Is there a gap in a qubit chain with the moves 0011 ↔ 0101 and 0110 ↔ 1010?

Each site of an infinite chain has the states |0⟩, |1⟩, and H = Σhᵢ, where hᵢ acts on 4 consecutive sites as P₁ + P₂ + P₃, with orthogonal projectors on
P₁: 3|0011⟩ − 2|0101⟩
P₂: |0110⟩ − 2|1010⟩
P₃: the span of |1001⟩, |1111⟩
Bound Δ, the infimum of the positive spectrum over all finite defects and domain walls between zero-energy states.

All bounds are rounded outwards (lower ones down, upper ones up). The percentage width comes from the printed bounds, as does the percentage after “at least”, which is rounded down.

The moves conserve the count N(1). Up to period 3, the repeating pattern on which no term acts is 0.

Upper bounds. H maps a finite defect in such patterns only to other shapes and positions of it, and any positive level among these is at least Δ. A search of hundreds of defects for low levels gave these examples:
- …000 1111 000… and …000 10111 000… form a closed class, which stays in place. On it 13H = [[22,−6], [−6,4]]. Here the lowest level is (13 − 3√13)/13 ≤ 0.1680.
- …000 11 000… and …000 101 000… form a closed class, which stays in place. On it 65H = [[58,−56], [−56,72]]. Here the lowest level is (65 − 7√65)/65 ≤ 0.1318.
- …000 111 000…, …000 1011 000…, …000 1101 000…, …000 10101 000… and …000 10011 000… form a closed class, which stays in place. On it 65H = [[45,−30,0,0,0], [−30,33,−26,0,0], [0,−26,110,−56,0], [0,0,−56,144,−56], [0,0,0,−56,123]]. Here the lowest level is at most 0.0469892.

On 5 sites, h₁+h₂ splits the strings on which it acts into connected classes:
00011 00101 (and 3 more with this spectrum): [[9,−6], [−6,4]]/13, eigenvalues 0, 1
00110 01010: [[58,−56], [−56,72]]/65, characteristic polynomial 65x² − 130x + 16, eigenvalues (65 − 7√65)/65, (65 + 7√65)/65
01001 (and 4 more with this spectrum): 1
01101 10011 10101: [[13,0,−26], [0,110,−30], [−26,−30,72]]/65, characteristic polynomial (x − 1)(65x² − 130x + 4), eigenvalues (65 − √3965)/65, 1, (65 + √3965)/65
11111: 2

On 7 sites, h₁+h₂+h₃+h₄ has these lowest classes:
0011100 0101100 0110100 1001100 1010100: [[45,−30,0,0,0], [−30,33,−26,0,0], [0,−26,65,0,−26], [0,0,0,123,−56], [0,0,−26,−56,124]]/65, eigenvalues 0.0126, 0.708, 1.06, 1.41, …
0011101 0101101 0110011 0110101 1001101 1010011 1010101: [[45,−30,0,0,0,0,0], [−30,33,0,−26,0,0,0], [0,0,123,−30,0,−26,0], [0,−26,−30,85,0,0,−26], [0,0,0,0,123,0,−56], [0,0,−26,0,0,162,−30], [0,0,0,−26,−56,−30,144]]/65, eigenvalues 0.0327, 0.756, 1.08, 1.39, …
0110110 0111010 1001110 1010110 1011010 1100110 1101010: [[26,−26,0,−26,0,0,0], [−26,52,0,0,0,0,0], [0,0,110,−30,0,0,0], [−26,0,−30,85,−26,0,0], [0,0,0,−26,65,0,−26], [0,0,0,0,0,123,−56], [0,0,0,0,−26,−56,124]]/65, eigenvalues 0.0275, 0.573, 0.943, 1.15, …
0110111 1001111 1010111: [[13,0,−26], [0,175,−30], [−26,−30,72]]/65, characteristic polynomial 65x³ − 260x² + 219x − 8, eigenvalues 0.0383, 1.14, 2.82
1011011 1100111 1101011 (and 1 more with this spectrum): [[13,0,−26], [0,110,−30], [−26,−30,72]]/65, characteristic polynomial (x − 1)(65x² − 130x + 4), eigenvalues (65 − √3965)/65, 1, (65 + √3965)/65

Lower bounds. Let εₘ be the least nonzero level of m consecutive terms with open ends. Terms more than 3 apart commute, so their products are ≥ 0, and ‖h‖ ≤ 1. Squaring the block and adding its translates, as Knabe did, then gives Δ ≥ (mεₘ − 3²)/(m − 3), which no length below makes positive. More flexibly, a semidefinite program makes Σᵢⱼhᵢhⱼ/(m − |i − j|) − γΣhᵢ/m + Y⊗1 − 1⊗Y ≥ 0 on the block, where Y acts on the excited states of m − 1 terms, within each class of strings that they connect. Over all translates Y cancels and only distant products are missing, so H² ≥ γH and Δ ≥ γ.
m | largest matrix | εₘ ≥ | in the class of | unknowns in Y | γ | seconds
4 | 7 | 0.0126 | 0011100 | 65 | fails (≈ −0.40) | 0.09
5 | 12 | 0.0126 | 00111000 | 187 | fails (≈ −0.22) | 0.1
6 | 21 | 0.0126 | 001110000 | 507 | 0.0190 | 1
7 | 33 | 0.0126 | 0011100000 | 1382 | 0.0469891 | 3
8 | 61 | 0.0126 | 00111000000 | – | not run | 0.3
9 | 96 | 0.0126 | 001110000000 | – | not run | 0.7

What mattered at m = 7. Each version of that inequality is limited by a worst block state (uncertified), whose products at distance 0, 1, … add up to about the best γ, in units of its energy. With Y = 0 it has 15, 10, 9, 32, 10, 8, 16% of its energy on successive terms (averaged over degenerate states), whereas Y forces equal shares.
version | % of its energy in the leading parts of h | products by distance | γ
Y = 0 | P₁: 48, P₂: 48, P₃: 4 | 1.000, 0.099, −0.287, −1.446, ≈0, ≈0, ≈0 | none
no products beyond distance 3 | P₂: 39, P₁: 34, P₃: 27 | 1.000, −0.086, −0.421, −0.689 | none
full | P₂: 47, P₁: 46, P₃: 7 | 1.0000, 0.0359, −0.1862, −0.8028, ≈0, ≈0, ≈0 | 0.0469891

So 0.0469891 ≤ Δ ≤ 0.0469892, a width of under 0.001% of the upper bound. The level ε₉ ≤ 0.0127, with 57, 2, 41, ≈0, ≈0, ≈0, ≈0, ≈0, ≈0% of its energy on successive terms (averaged over its degenerate states), lies at least 72% below Δ: the ends put it inside the bulk gap.